Bounding an observable with 2-RDM conditions: 8 electrons in 6 orbitals of CoH₂F₃²⁻

CoH₂F₃²⁻, trigonal bipyramidal at the metal. Its heavy atoms lie in the xz plane. Bond lengths in Å: Co–H2, Co–H3 1.55. We keep 8 electrons in 6 localized RHF/def2-SVP orbitals, and freeze the other 50. Filled in the mean field: 1 = d(Co), 2 = dyz(Co), 3 = dxy(Co), 4 = σ(Co–H2). Empty: 5 = dxz(Co), 6 = σ*(H2–Co–H3).

H = Σ h_pq E_pq + ½ Σ (pq|rs)(E_pq E_rs − δ_qr E_ps), where E_pq = a_p†a_q + b_p†b_q, and a and b annihilate up and down electrons. Our bounds are for this finite model, defined by these rounded integrals, with h_pq = h_qp, (pq|rs) = (qp|rs) = (rs|pq) and all others zero. All energies are in millihartree.
h11 = −5730, h22 = −5711, h33 = −5711, h44 = −2952, h55 = −5349, h66 = −3562, h12 = 2, h14 = −1, h16 = 1, h35 = −2, h46 = 755
(11|11) = 1014, (11|22) = 928, (11|33) = 928, (11|44) = 384, (11|55) = 908, (11|66) = 604, (22|22) = 1001, (22|33) = 923, (22|44) = 402, (22|55) = 870, (22|66) = 621, (33|33) = 1001, (33|44) = 402, (33|55) = 870, (33|66) = 621, (44|44) = 555, (44|55) = 372, (44|66) = 396, (55|55) = 890, (55|66) = 572, (66|66) = 508
(12|12) = 39, (13|13) = 39, (14|14) = 4, (15|15) = 20, (16|16) = 23, (23|23) = 39, (24|24) = 6, (25|25) = 36, (26|26) = 14, (34|34) = 7, (35|35) = 36, (36|36) = 14, (45|45) = 4, (46|46) = 92, (56|56) = 20
(11|46) = −140, (22|14) = −5, (22|16) = 13, (22|46) = −144, (33|14) = 5, (33|16) = −14, (33|46) = −144, (44|12) = −1, (44|35) = 1, (44|46) = 79, (55|46) = −129, (66|46) = −51
(12|24) = 5, (12|26) = −8, (12|35) = 17, (13|25) = −17, (13|34) = −5, (13|36) = 8, (14|16) = −9, (23|45) = −4, (23|56) = 13, (24|26) = −8, (24|35) = 5, (25|34) = 5, (25|36) = −7, (26|35) = −7, (34|36) = −8, (45|56) = −8

We want two-sided bounds on A = m1n5, a charge correlation of d(Co) and dxz(Co), in the lowest singlet. Which conditions matter for it? The variational 2-RDM (two-electron reduced density matrix) lower bound, or bootstrap, is a semidefinite program. Its unknowns are the one- and two-body moments (expectation values), and it minimizes ⟨H⟩ under conditions that the true state meets. The moments that it finds, the minimizer, need not be those of any state. They can be taken real, and averaged over spin rotations and the changes of orbitals' signs that leave H unchanged. We start with the sum rules ⟨N⟩ = 8, ⟨E_pq N⟩ = 8⟨E_pq⟩ and ⟨S²⟩ = 0, and with ⟨O†O⟩ ≥ 0 for every O that removes two electrons (the P condition), adds two (Q) or moves one (G). To bound A, we minimize ⟨A⟩ or ⟨−A⟩ instead, with the ceiling ⟨H⟩ ≤ −21053.92, which is just above the energy of CI in the configurations 222200, 202220, 220220, 022220, 222002, 222101, 022202, 211211, 102221, 120221, 202022 and 220022. We build several such CI states with the help of the exact eigenvector, and pick one with a small error. At each step we try further conditions, going on to larger ones, up to a limit, if none gains much. We shortlist them by their results, and from that list keep the cheapest that narrows the range at least three quarters as much as the best. Tables also give the gain in the energy bound.

For orbital 1, say, α1 = a1†a1, β1 = b1†b1, α1′ = 1 − α1, n1 = E11, m1 = 2 − n1, and z1 and d1 project on zero and double occupation. A configuration lists the number of electrons in each orbital. We compare with a trial state, here the lowest singlet eigenvector, at −21054.303. Its main configurations, with their weights rounded down, are 222200 96.3%, 202220 1.2%, 220220 1.1%, 022220 0.57%, 222002 0.53%, 222101 0.07%. Numbers are computed in floating point unless they are called proved. Proved bounds are rounded outwards. Unproved energies and gains can be off by 1 in their last digit, as we round them so that they add up. Working uses the printed numbers, an expectation value given without working uses the unrounded moments, and a 0 may be a small number rounded.

The trial state has ⟨A⟩ = 0.0237. Adding λA to H, made Hermitian, would change its energy by λ⟨A⟩ − ½χλ² to second order, with χ = 1.39 per hartree. So actual states with a small extra energy g can shift ⟨A⟩ by about √(2χg). P, Q and G bound the energy by −21055.837, which is g = 1.917 below the ceiling, and that suggests a range of ±0.0730. Diagonalizing H + λA for all λ shows that actual singlet states within that g shift it by −0.0237 and +0.1288 at most.

Step 1. The range is 0.0000 to 0.1564, a width of 0.1564. We always look at the end that is further from the trial state's value. Here that is the upper end, the minimizer of ⟨−A⟩. We show a few of the moments, rounded, in units of 10⁻⁵. We mostly pick ones that differ a lot from the trial state's, or that A or a test below depends on.
moment | meaning | trial state | minimizer
m1 | holes in d(Co) | 1227 | 7819
z4 | σ(Co–H2) empty | 553 | 677
m1n5 | holes in d(Co) times electrons in dxz(Co) | 2366 | 15636
m4n6 | holes in σ(Co–H2) times electrons in σ*(H2–Co–H3) | 2311 | 3170
n5n6 | electrons in dxz(Co) times electrons in σ*(H2–Co–H3) | 169 | 2905
E51² | a pair from d(Co) to dxz(Co) | −15010 | −37163
E64² | a pair from σ(Co–H2) to σ*(H2–Co–H3) | −14821 | −16384
Against the trial state, the minimizer changes the terms of H that move no electrons by +4.75. Among the others, it saves most on moving a pair from d(Co) to dxz(Co) (−4.43), then a pair from σ(Co–H2) to σ*(H2–Co–H3) (−1.44).
With K = n5 + n6 electrons excited, ⟨K(K − 1)⟩/⟨K⟩ would be 1 for double excitations alone. It is 1.03 in the trial state and 1.42 in the minimizer, whose excitations come in larger bunches.

To find the numbered tests, we scan thousands of simple inequalities at the minimizer, and pick a few that it breaks, favouring short ones with a large estimated gain.

Erdahl's T2 condition is ⟨O†O + OO†⟩ ≥ 0 for any sum O of products of a creator followed by two annihilators. The three-body terms cancel.
(1) This tests the amplitude for moving a pair from dxz(Co) to σ*(H2–Co–H3) with the T2 operators u = a5†a4a6 and v = b6†a4b5, writing (u,v) for ⟨u†v + vu†⟩.
(u,u) = ⟨α4α5′α6 + α4′α5α6′⟩ = ⟨α6 + α4′α5 − α4′α6 − α5α6⟩ = 870 + 682 − 819 − 725 = 8
(v,v) = ⟨α4β5β6′ + α4′β5′β6⟩ = ⟨β5 − α4′β5 + α4′β6 − β5β6⟩ = 5843 − 672 + 766 − 725 = 5212
(u,v) = ⟨a6†b6†b5a5⟩ = 752
For O = 10u − v, (O,O) = 100(8) + 5212 − 20(752) = −9028, which is impossible. The trial state gives 1736.

(2) X = n6 − m4, the electrons in σ(Co–H2) and σ*(H2–Co–H3) less 2, takes integer values, so X² ≥ X.
⟨X⟩ = ⟨n6 − m4⟩ = 1741 − 1638 = 103
⟨X²⟩ = ⟨m4 + n6 + 2 z4 + 2 d6 − 2 m4n6⟩ = 1638 + 1741 + 2(677) + 2(816) − 2(3170) = 25
⟨½X(X − 1)⟩ = ½(25) − ½(103) = −39, which is impossible. The trial state gives 37.

T1 is like T2, but for products of three annihilators. Braces limit O to some orbitals. Three sets in braces give the orbitals for each of O's three factors. Doublet or quartet limits O to that spin. We can ask that a few orbitals have a positive reduced density matrix, with only the electron numbers and spins that the other orbitals can complete. Its higher moments are new unknowns, shared with any other condition on those orbitals. The Brillouin conditions are ⟨[H, E_pq]⟩ = 0, which holds in any eigenstate.
A condition's cost is its number of Lagrange multipliers: one for an equation or inequality, and r(r + 1)/2 for each spin block with r rows, which makes 2034 for P, Q and G.
To search for good orbitals for a type of condition, we estimate the gains of many choices for the end that we look at, solve with up to three of the most promising, and list the best for that end. Other candidates may just take the orbitals of a numbered test. In all we solve with 15 conditions, and list 9.
condition | cost | energy gain | least ⟨A⟩ | greatest ⟨A⟩ | width
(2) alone | 1 | 0.053 | 0.0000 | 0.1538 | 0.1538
(1) with any coefficients | 3 | 0.107 | 0.0000 | 0.1499 | 0.1499
density matrix of {4,6} | 15 | 0.056 | 0.0000 | 0.1533 | 0.1533
Brillouin conditions | 15 | 0.000 | 0.0000 | 0.1564 | 0.1564
T2 on {5,6}†{4}{5,6} | 46 | 0.132 | 0.0000 | 0.1498 | 0.1498
T1 on {1,4,5,6} | 220 | 0.283 | 0.0000 | 0.1439 | 0.1439
density matrices of {1,4,6}, {3,4,6} and {4,5,6} | 273 | 1.257 | 0.0003 | 0.0869 | 0.0866
quartet T2 on {1,4,5,6} | 300 | 0.340 | 0.0000 | 0.1373 | 0.1373
T2 on {1,5,6}†{4,5,6}{4,5,6} | 423 | 0.440 | 0.0000 | 0.1354 | 0.1354
The Brillouin conditions close 0% of the energy gap, and 0% of the range. We keep the density matrices of {1,4,6}, {3,4,6} and {4,5,6}.

Step 2. We look at the upper end, the minimizer of ⟨−A⟩.
moment | meaning | trial state | minimizer
d5 | dxz(Co) doubly occupied | 3039 | 4270
m1 | holes in d(Co) | 1227 | 4368
z1 | d(Co) empty | 604 | 2177
m1n5 | holes in d(Co) times electrons in dxz(Co) | 2366 | 8686
E51² | a pair from d(Co) to dxz(Co) | −15010 | −28716

(3) This tests the amplitude for moving two electrons from dyz(Co) and dxz(Co) to dxy(Co) and σ*(H2–Co–H3) with the T2 operators u = b5†a5b6, v = a3†a2a5 and w = b3†b2a5.
(u,u) = ⟨α5β5′β6 + α5′β5β6′⟩ = ⟨β5 − α5β5 + α5β6 − β5β6⟩ = 4273 − 4270 + 104 − 104 = 3
(v,v) = ⟨α2α3′α5 + α2′α3α5′⟩ = ⟨α2′ − α2′α3′ − α2′α5 + α3′α5⟩ = 1090 − 2 − 1079 + 1044 = 1053
(w,w) = ⟨β2β3′α5 + β2′β3α5′⟩ = ⟨β2′ − β2′β3′ − β2′α5 + β3′α5⟩ = 1090 − 2 − 1080 + 1043 = 1051
(u,v) = ⟨−a3†b6†b5a2⟩ = −96
(u,w) = ⟨−b3†b6†b5b2⟩ = −99
(v,w) = ⟨a2†b3†b2a3⟩ = 21
For O = 12u + v + w, (O,O) = 144(3) + 1053 + 1051 + 24(−96) + 24(−99) + 2(21) = −2102, which is impossible. The trial state gives 1116.

(4) X = α1′ + β5 + β6 − β1′ − β4′ − α5 takes integer values, so X(X − 1) ≥ 0.
⟨½X(X − 1)⟩ = ⟨β1′ + β4′ + α5 − α1′β1′ − α1′β4′ + β1′β4′ − α1′α5 + β1′α5 + α1′β5 − β1′β5 + α1′β6 − β1′β6 + β4′α5 − β4′β5 − β4′β6 − α5β5 − α5β6 + β5β6⟩ = 2184 + 638 + 4273 − 2177 − 27 + 25 − 2173 + 2170 + 2170 − 2173 + 51 − 57 + 81 − 81 − 638 − 4270 − 104 + 104 = −4, which is impossible. The trial state gives 0.2.

T2′ extends T2 by letting each of its two squares add its own single annihilators, on any of the same orbitals, to O.
We solve with 28 conditions, and list 10. From a long list like this one we also drop some at random, but never the best of all for that end.
condition | cost | energy gain | least ⟨A⟩ | greatest ⟨A⟩ | width
(3) alone | 1 | 0.002 | 0.0003 | 0.0865 | 0.0862
(4) alone | 1 | 0.003 | 0.0003 | 0.0867 | 0.0864
(3) with any coefficients | 6 | 0.002 | 0.0003 | 0.0865 | 0.0862
Brillouin conditions | 15 | 0.001 | 0.0003 | 0.0868 | 0.0865
T1 on {1,2,3} | 37 | 0.000 | 0.0003 | 0.0869 | 0.0866
quartet T2 on {1,5,6} | 45 | 0.002 | 0.0003 | 0.0868 | 0.0865
density matrix of {2,3,5,6} | 507 | 0.100 | 0.0011 | 0.0800 | 0.0789
T2′ on {1,5}†{2,5,6}{1,2,3,6} | 1446 | 0.016 | 0.0004 | 0.0847 | 0.0843
T2′ on {2,5,6}†{2,4,5,6}{2,3,4,5,6} | 3868 | 0.028 | 0.0004 | 0.0836 | 0.0832
quartet T2 | 4095 | 0.079 | 0.0010 | 0.0810 | 0.0800
We keep the density matrix of {2,3,5,6}.

For comparison, we add whole conditions to P, Q and G in place of ours.
condition | cost | energy gap | width | width with the Brillouin conditions too
all of T1 | 2695 | 0.853 | 0.1278 | 0.1278
all of T2′ | 30201 | 0.054 | 0.0697 | 0.0697

For the conditions that we kept, the Lagrange multipliers write A and −A as constants plus terms with nonnegative expectation values (sum-of-squares certificates, too long to print). Rounding them and the trial state, checking in exact arithmetic and rounding the result outwards proves 0.0010 ≤ ⟨A⟩ ≤ 0.0801.